Weighted clusters for the spin-1/2 Heisenberg model on the bond-decorated dice lattice, J = (1, 1)

Spins 1/2 sit on the infinite dice lattice with an extra site on every bond. Its 2D cell has nine sites (A, B1, B2, C1 to C6), and C1(1,0) is C1 shifted by (1,0) cells. Each cell's twelve bonds form two symmetry classes:
class 1, J₁ = 1: B1–C1, B1–C2, B1–C3, B2–C4, B2–C5, B2–C6 (making three-arm stars)
class 2, J₂ = 1: A–C1(1,0), A–C2, A–C3(0,1), A–C4, A–C5(1,−1), A–C6(1,0) (making six-arm stars)
H = Σ J Sᵢ·Sⱼ counts each bond once, with ħ = 1. Bound the ground-state energy per site, e.

Bounds are rounded outwards (lower ones down, upper ones up). Unless stated otherwise, gaps and percentages come from the printed numbers.

Let c₁, c₂ be the means of ⟨S·S⟩ over each class. Then e = (2/3)c₁ + (2/3)c₂. Adding angular momenta shows 3c₁ ≥ −5/4 on a three-arm star (B1, C1, C2, C3) and 6c₂ ≥ −2 on a six-arm star (A, C2, C4, C1(1,0), C3(0,1), C6(1,0), C5(1,−1)). Multiplying by 2/9 and 1/9 and summing gives e ≥ −0.5000.

Any state bounds e from above. These repeat a unit along the given cell vectors, perhaps with commuting or disjoint gates on top, so that interval arithmetic can evaluate them on the infinite lattice.
optimized unit | repeated by | e ≤
nine unentangled spins | (1,0) (0,1) | −0.3333
nine spins with 12 commuting gates exp(−iθSᶻSᶻ), one a bond, in local axes | (1,0) (0,1) | −0.4606
one 15-site and one 12-site cluster | (1,0) (1,−3) | −0.4417
one 16-site and one 11-site cluster joined by four 4-site and two 3-site gates | (1,1) (1,−2) | −0.4715

For Anderson's cluster bound, spread one cell's total couplings, 6 for c₁ and 6 for c₂, over the matching terms in a cluster, to make an operator W. Averaged over its symmetry copies, ⟨W⟩ = 9e in the ground state, so e ≥ λ/9 for its lowest eigenvalue λ. The weights can be tuned, and other terms added with weights that cancel over equivalent places, since neither changes that average. These are six of 43 clusters tried with tuned weights, each the best trade-off of bound and simplicity in its size range, except V, picked as a weaker contrast:
I, C1 with its two neighbours and two further sites: C1, A(−1,0), B1, C4(−1,0), B2(−1,0)
II, C1 with its two neighbours and five further sites: C1, A(−1,0), B1, C4(−1,0), C6, C5(0,−1), C2, C3
III, C1 with its two neighbours and eight further sites: C1, A(−1,0), B1, C4(−1,0), B2(−1,0), C6, C5(0,−1), C2(−1,0), C3(−1,1), C2, C3
IV, C1 with its two neighbours and ten further sites: C1, A(−1,0), B1, C4(−1,0), B2(−1,0), C6, C5(0,−1), C2(−1,0), C3(−1,1), C2, C3, B1(−1,0), B1(−1,1)
V, A with its six neighbours and six further sites: A, C2, C4, C1(1,0), C3(0,1), C6(1,0), C5(1,−1), B1, B2, B1(1,0), B1(0,1), B2(1,0), B2(1,−1)
VI, an octagon with six of its ten neighbours and two further sites: A, C2, B1, C1, A(−1,0), C6, B2, C4, C3, C5, A(0,−1), A(−1,1), C3(0,1), C5(0,−1), C3(−1,1), C5(1,−1)

The table has certified lower bounds on e, with the number of free weights in brackets. The gap is from a row's best bound to the best trial state's energy, relative to that energy's magnitude, 0.4715.
cluster | sites | bonds by class | equal weights | tuned weights | added pair terms | added four-site terms | gap | seconds
I | 5 | 2+2 | −0.6427 | none free | none free | none free | 36% | <0.1
II | 8 | 3+4 | −0.5204 | −0.5168 (3) | −0.5142 (5) | −0.5141 (7) | 9.0% | 0.2
III | 11 | 4+6 | −0.5307 | −0.4925 (5) | −0.4812 (16) | −0.4806 (131) | 1.9% | 15
IV | 13 | 6+6 | −0.5542 | −0.4916 (6) | −0.4800 (24) | not run | 1.8% | 2
V | 13 | 6+6 | −0.6045 | none free | none free | none free | 28% | 0.2
VI | 16 | 6+10 | −0.5326 | −0.5074 (3) | −0.5012 (14) | not run | 6.3% | 25
On IV, tuned weights close 76% of the gap from −0.5542 and added pair terms 14%. The 11 sites of III beat the 13 of V by 0.1239.

Number the sites of III from 1 to 11. Each row's terms share its weight evenly.
for | terms | equal weight | mean in a ground state of that W | tuned weight
c₁ | 1–3 | 1.5 | −0.371 | 2.2
c₁ | 3–10, 3–11 | 3 | −0.434 | 3.7
c₁ | 4–5 | 1.5 | −0.720 | 0.1
c₂ | 1–2 | 1 | −0.288 | 1.4
c₂ | 2–4 | 1 | −0.142 | 1
c₂ | 2–6, 2–7 | 2 | −0.351 | 1.8
c₂ | 2–8, 2–9 | 2 | −0.351 | 1.8
Equal weights let c₁ be −0.720 on 4–5 but −0.371 on the equivalent 1–3. Tuning gives these two terms the weights 0.10 and 2.2, and both means become −0.413 in a mixture of the tuned W's lowest states. For total Sᶻ = 1/2, 3/2, 5/2, 7/2, 9/2, W's lowest levels are −4.4325, −4.4325, −4.4325, −4.3725, −1.1555, and no other sector goes below the least of them. With these rounded weights, interval Cholesky factorization proves W ≥ −4.4325, so e ≥ −0.4925.

That optimum still tells apart operators that the lattice makes equivalent. Added terms equalize the sets (a), (b) and (c) in turn, each the best of up to four tried, using three of the eleven further free weights.
set | added terms | mean just before its turn | weight
(a) | S·S on 2–3 | 0.151 | −0.39
(a) | S·S on 2–5 | 0.239 | 0.39
(b) | S·S on 1–4 | 0.193 | −0.916
(b) | S·S on 6–8, 7–9 | 0.250 | 0.916
(c) | S·S on 1–5 | −0.220 | −0.179
(c) | S·S on 3–4 | −0.169 | 0.179
The seven earlier weights are now 2.117, 3.486, 0.397, 1.17, 1.098, 1.866, 1.866. With this rounding, W ≥ −4.3674, so e ≥ −0.4853, a gain of 0.0072. With unrounded weights, the three steps bring 32%, 61% and 7% of the gain. The table's −0.4812 comes from a separate certificate, with all 16 free weights tuned to seven decimals.

The best lower bound is the table's entry for IV with added pair terms, whose certificate isn't printed. So −0.4800 ≤ e ≤ −0.4715, which is 0.1382 to 0.1467 below the unentangled state's −0.3333. Quantum Monte Carlo on 900 sites at temperature 1/40 gives an uncertified −0.4735 ± 0.0001, 76% of the way from the lower bound to the upper.
uncertified mean | optimum of cluster IV | best trial state | difference × coefficient in e
c₁ | −0.4063 | −0.4017 | 0.0031
c₂ | −0.3137 | −0.3056 | 0.0054
The last column adds up to 0.0085, which is cluster IV's gap.

Retuning cluster IV, without added terms, at other values of J₂ gives these bounds, beside its uncertified means:
J₂ | e ≥ | c₁ | c₂
0.25 | −0.3302 | −0.42 | −0.32
0.5 | −0.3837 | −0.41 | −0.32
0.75 | −0.4376 | −0.41 | −0.32
1.25 | −0.5457 | −0.41 | −0.33
1.5 | −0.5999 | −0.41 | −0.33
2 | −0.7085 | −0.41 | −0.33
Used as a trial state at another J₂, the original ground state has energy e + ((2/3)c₂)(J₂ − 1), which can't be below that row's bound. Since e ≤ −0.4715, J₂ = 2 gives c₂ ≥ (−0.7085 + 0.4715)/(2/3) ≥ −0.356 and J₂ = 0.25 gives c₂ ≤ (−0.3302 + 0.4715)/(−0.5) ≤ −0.282.